Quantum Max Cut on a graph with 9 vertices and 16 edges

On 9 qubits, hᵢⱼ = (1 − SWAPᵢⱼ)/2 projects on a singlet. Bound the top eigenvalue λ of Σ hᵢⱼ over the 16 edges 1–2, 1–4, 1–8, 2–3, 2–5, 3–4, 3–7, 3–9, 4–5, 4–8, 5–6, 5–7, 6–7, 6–9, 7–8, 8–9.

Bounds are rounded outwards (lower ones down, upper ones up). Percentages come from the printed bounds, and the share of λ that the matching achieves is rounded down.

Any state's score bounds λ from below. A maximum cut, {1,3,5,6,8} | {2,4,7,9}, misses 1–8, 5–6, and scores 14/2 as a product state. Singlets on the matching 1–4, 3–9, 5–6, 7–8 leave 1/4 on the other edges, and score 4 + 12/4 = 7.

From above, a star of d edges has Σh ≤ (d+1)/2, so the positive parts of 2⟨h⟩ − 1 form a fractional matching. Its dual, yᵢ + yⱼ ≥ 1 with y = 1/2 on every vertex, gives λ ≤ (16 + 4.5)/2 = 10.25.

Squares of Hermitian operators are nonnegative, and expand by h² = h and {hᵢⱼ, hᵢₖ} = (hᵢⱼ + hᵢₖ − hⱼₖ)/2. Images are under (1 6)(2 9)(4 7)(5 8).
  (2 − (h₁₂ + h₁₄ + h₁₈))² = 4 − 2(h₁₂ + h₁₄ + h₁₈) − 0.5(h₂₄ + h₂₈ + h₄₈), weight 11, 2 images
  (5 − 3h₁₂ − 2(h₂₃ + h₂₅))² = 25 − 15h₁₂ − 11(h₂₃ + h₂₅) − 3(h₁₃ + h₁₅) − 2h₃₅, weight 18, 2 images
  (6 − 2(h₂₃ + h₃₉) − 3(h₃₄ + h₃₇))² = 36 − 12(h₂₃ + h₃₉) − 16.5(h₃₄ + h₃₇) − 3(h₂₄ + h₂₇ + h₄₉ + h₇₉) − 2h₂₉ − 4.5h₄₇, weight 8
  (6 − 2h₁₄ − 3(h₃₄ + h₄₅) − h₄₈)² = 36 − 13h₁₄ − 18(h₃₄ + h₄₅) − 7h₄₈ − 3(h₁₃ + h₁₅) − h₁₈ − 4.5h₃₅ − 1.5(h₃₈ + h₅₈), weight 9, 2 images
  (6 − 3(h₁₈ + h₇₈) − 2(h₄₈ + h₈₉))² = 36 − 16.5(h₁₈ + h₇₈) − 12(h₄₈ + h₈₉) − 3(h₁₄ + h₁₉ + h₄₇ + h₇₉) − 4.5h₁₇ − 2h₄₉, weight 8, 2 images
  (3 − 2(h₁₄ + h₁₈ + h₄₈))² = 9 − 6(h₁₄ + h₁₈ + h₄₈), weight 22, 2 images
The weighted sum is ≥ 0, with constant 2×11×4 + 2×18×25 + 8×36 + 2×9×36 + 2×8×36 + 2×22×9 = 2896. Dropping non-edges, each coefficient of −h should reach 294:
  1–2, 6–9: 11×2 + 18×15 = 292, short by 2 each
  1–4, 6–7: 11×2 + 9×13 + 8×3 + 22×6 = 295
  1–8, 5–6: 11×2 + 9×1 + 8×16.5 + 22×6 = 295
  2–3, 3–9: 18×11 + 8×12 = 294
  2–5, 8–9: 18×11 + 8×12 = 294
  3–4, 3–7: 8×16.5 + 9×18 = 294
  4–5, 7–8: 9×18 + 8×16.5 = 294
  4–8, 5–7: 11×0.5 + 9×7 + 8×12 + 22×6 = 296.5
Since h ≤ 1, λ ≤ (2896 + 4)/294 < 9.8640.

Diagonalization certifies 8.96883 ≤ λ ≤ 8.96884. Measured from the lower end, the stars are 14% off and these squares 10%. At level k of a hierarchy, a semidefinite program finds the best sum of squares of degree-k polynomials in Paulis or swaps:
  Pauli level 1 (20 moments): λ ≤ 13.1472, 47% off
  swap level 1 (218 moments): λ ≤ 9.1777, 2.3% off
  Pauli level 2 (218 moments, 0.1 s): λ ≤ 9.0844, 1.3% off
  swap level 1 plus products of two edges (812 moments, 0.8 s): λ ≤ 8.96884, <0.001% off

Uncertified ⟨h⟩ at swap level 1 (in brackets, the top eigenstate), for one edge of each symmetry class: 0.69 (0.74) on 1–2, 0.55 (0.63) on 1–4, 0.37 (0.12) on 1–8, 0.55 (0.55) on 2–3, 0.68 (0.66) on 2–5, 0.63 (0.59) on 3–4, 0.66 (0.66) on 4–5, 0.45 (0.54) on 4–8. The relaxation puts 12.285 on the 36 pairs within {1…9}, where a total spin ≥ 1/2 allows (9 − 1)(9 + 3)/8 = 12. That constraint alone gives 9.0802, closing 47% of the gap.

Total spin 9/2 scores 0. For each lower total spin S, the top eigenvalue, and its bound from swap level 1 with ⟨hS²⟩ = S(S+1)⟨h⟩ imposed:
  S = 7/2, irrep [8,1], dimension 9 − 1 = 8: x/2 ≈ 3.440, where x³ − 15x² + 72x − 111 = 0; bound 3.440
  S = 5/2, irrep [7,2], dimension 36 − 9 = 27: 6.039; bound 6.165
  S = 3/2, irrep [6,3], dimension 84 − 36 = 48: 7.860; bound 8.024
  S = 1/2, irrep [5,4], dimension 126 − 84 = 42: 8.969; bound 9.067
Only S = 1/2 has a bound reaching λ.

By the printed squares alone, the matching achieves 7/9.8640 ≥ 70.9% of λ. With an integral matching the star formula would read (16 + 4)/2 = 10, and the squares prove that too.